Ising model on the bcc lattice: how to share the energy among clusters

The infinite bcc lattice consists of the integer points (x, y, z) with all three coordinates even or all odd, with metric R² = x² + y² + z². Each site has a spin σ = ±1, and H = Σ J σᵢσⱼ − Σ h σᵢ, counting each pair once, with couplings labelled by symmetry class.

class | R² | example | pairs per site
1 | 3 | (0,0,0) to (1,1,1) | 4
3 | 8 | (0,0,0) to (2,2,0) | 6

Bound the ground-state energy per site, E₀, for (J₁, J₃, h) = (4, 1, 14), (8, 3, 33) and (4, 2, 11).

With spatial averages M = ⟨σ⟩ and C = ⟨σᵢσⱼ⟩, the energy per site is E = 4J₁C₁ + 6J₃C₃ − hM. If a cluster's energy ε averages to E over its symmetry images, then E₀ ≥ min ε. Equal shares divide each coefficient by the number of such terms in the cluster. Optimized shares, from a linear program, move weight between terms that are congruent under the lattice's symmetries. Consistent marginals also allow differences of congruent products that are not in H, which average to zero too. Every bound is checked exactly on all states. The clusters need not be nested, and a site's letter also stands for its value.

sites | cluster | terms in M, C₁, C₃ | states up to symmetry
9 | a (0,0,0), b (2,0,0), c (0,2,0), d (2,2,0), e (1,1,1), f (0,0,2), g (2,0,2), k (0,2,2), l (2,2,2) | 9, 8, 12 | 44
10 | a (0,0,−2), b (−1,−1,−1), c (1,1,−1), d (0,−2,0), e (−2,0,0), f (2,0,0), g (0,2,0), k (1,−1,1), l (−1,1,1), m (0,0,2) | 10, 12, 18 | 90
12 | a (0,0,0), b (2,0,0), c (0,2,0), d (2,2,0), e (1,−1,1), f (−1,1,1), g (3,1,1), k (1,3,1), l (0,0,2), m (2,0,2), o (0,2,2), p (2,2,2) | 12, 16, 16 | 354
14 | a (1,1,−1), b (0,0,0), c (2,0,0), d (0,2,0), e (2,2,0), f (1,−1,1), g (−1,1,1), k (3,1,1), l (1,3,1), m (0,0,2), o (2,0,2), p (0,2,2), r (2,2,2), s (1,1,3) | 14, 24, 24 | 554

For (4, 1, 14), take σ = −1 only where x ≡ 0 mod 2 (2-site cell, B2 order). Its moments (M, C₁, C₃) are (0, −1, 1), so E₀ ≤ −10. The table gives a lowest state of each cluster under equal shares, and its lower bounds. Gaps, in brackets, are relative to the ordering energy (a uniformly random configuration’s energy minus this one’s), 10. An entry “same” repeats the bound to its left.

sites | lowest state | equal | optimized | marginals
9 | ++++−++++ | −188/9 (109%) | −76/7 (8.6%) | same
10 | +−−++++−−+ | −64/5 (28%) | −56/5 (12%) | −10
12 | ++++−−−−++++ | −44/3 (47%) | −56/5 (12%) | −10
14 | −++++−−−−++++− | −12 (20%) | −10 | same

So E₀ = −10. On 9 sites equal shares pick ++++−++++, which, averaged over the cluster's symmetries, gives ⟨e⟩ = −1 but ⟨a⟩ = 1, although these are congruent. On 10 sites optimized shares still allow ++−−−++++− (4/5) and +−−++++−−+ (1/5), which give ⟨ade⟩ = 1 but ⟨adf⟩ = −3/5.

For (8, 3, 33), take σ = −1 only where z ≡ 0 mod 3 (3-site cell, C11b order). Its moments are (1/3, −1/3, 1/9), so E₀ ≤ −59/3. Gaps, in brackets, are relative to the ordering energy, 59/3.

sites | lowest state | equal | optimized | marginals
9 | ++++−++++ | −119/3 (102%) | −139/7 (0.97%) | same
10 | ++−−−++++− | −113/5 (15%) | −111/5 (13%) | −59/3
12 | +++−−−+++++− | −27 (37%) | −23 (17%) | −59/3
14 | +++−−−−−+++++− | −145/7 (5.3%) | −59/3 | same

So E₀ = −59/3.

For (4, 2, 11), take σ = −1 only where 3x − z ≡ 0, 2 mod 8 (4-site cell). Its moments are (0, −1/2, 0), so E₀ ≤ −8. Gaps, in brackets, are relative to the ordering energy, 8.

sites | lowest state | equal | optimized | marginals
9 | ++++−++++ | −113/9 (57%) | −8 | same
10 | ++−−−++++− | −51/5 (28%) | −47/5 (18%) | −28/3 (17%)
12 | ++−−−+++++−− | −77/6 (60%) | −11 (38%) | −28/3 (17%)
14 | +++−−−−−+++++− | −67/7 (20%) | −28/3 (17%) | same

So E₀ = −8.

The linear programs for the two largest clusters took 0.1 s on 12 sites and 0.2 s on 14 sites.